Dicke model of 50 qubits with a direct dipole coupling

N = 50 qubits with Pauli matrices X, Y, Z couple to an untruncated mode through q = a + a† and y = ΣXᵢ/√N. In units of a's quantum,
H = a†a + 2ΣZᵢ + 0.4qy − 0.1y².
Enclose the ground energy E over all spin sectors, and ⟨q²⟩.

Bounds and percentage ranges are rounded outwards (lower ends down, upper ends up). Gaps and percentage errors come from the printed numbers.

With |A|² = A†A, a†a = |a − a†|²/4 + q²/4 − 1/2, so the commuting coordinates x = (q, y) have the potential xᵀKx/4, with K = [1, 0.8; 0.8, −0.4]. The qubits' splitting is Δ = 4. If their total spin were an oscillator (Holstein–Primakoff), the squared frequencies would be the eigenvalues of diag(1, 4)(K + diag(0, 4)), so z² − 15.4z + 11.84 = 0 and z ≈ 0.812, 14.6. The unrounded roots estimate E as (Σ√z − 5)/2 − 100 ≈ −100.139817. A product state with ⟨X⟩ = 0, and each mode in its best Gaussian state, gives E ≤ −100.100000. Ritz's method on 3321 permutation-symmetric states about it gives E ≤ −100.139649, a gain of C ≈ 0.0396.

From below, subtract |A|²/4 for one operator A on each mode and each qubit, as if the ground state were a Gaussian in x.
For a: A = (a − a†) + 0.94q + 0.169y. Its commutator leaves (0.94 − 1)/2 = −0.03.
For a qubit: A = −icY + 2.003(X − y/√50) + (0.338q + 1.892y)/√50. Its own X has the weight 2.003 + (1.892 − 2.003)/50 = 2.00078, so c = 4/2.00078 ≈ 1.9992203 makes the commutator supply 2Z. In the sum over the group, Σ(X − y/√N)² = N − y² and its cross terms cancel, so the group costs 50(c² + 2.003²)/4 ≤ 100.111136.
Let W's rows be the linear forms in x that end each A. What is left of K is
K + diag(0, 2.003²) − WᵀW = [0.002156, 0.001644; 0.001644, 0.003784].
That is positive semidefinite, with the nonzero pivots 0.0022, 0.0025, so E ≥ −0.03 − 100.111136 = −100.141136.

With more digits, and with parts of W left out:
restriction | lower bound | gap/C | time
no x in the mode's A (adiabatic) | −100.603 | 12 | 9 ms
W diagonal | −100.586 | 11 | 7 ms
no q in the qubits' A | −100.280 | 3.5 | 7 ms
no y in the mode's A | −100.1491 | 0.24 | 7 ms
no restriction | −100.139669 | 5.1e-4 | 8 ms
The oscillator estimate is too low by 0.37% to 0.43% of C.

Re-optimized squares give H + 0.002q² ≥ −100.137478 and H − 0.002q² ≥ −100.14187. Subtracting E ≤ −100.139649 and dividing shows 1.0855 ≤ ⟨q²⟩ ≤ 1.1105 in the ground state, where a's vacuum has 1.

With one thing changed, and C taken afresh in each row:
change | product state's energy (⟨X⟩ = 0) | oscillator estimate | E | gap/C
mode–qubit couplings × 0.25 | −100.1000000 | −100.1048390 | [−100.1047784, −100.1047758] | 5.4e-4
× 0.5 | −100.1000000 | −100.1115437 | [−100.1114679, −100.1114648] | 2.7e-4
× 0.75 | −100.1000000 | −100.1230271 | [−100.1229267, −100.1229169] | 4.3e-4
× 1.5 | −100.10000 | −100.19355 | [−100.19319, −100.19308] | 0.0012
× 2 | −100.10000 | −100.29324 | [−100.29199, −100.29124] | 0.0039
each N × 4 | −400.100000 | −400.139817 | [−400.139792, −400.139774] | 4.5e-4
each N × 20 | −2000.100000 | −2000.139817 | [−2000.139831, −2000.139808] | 5.8e-4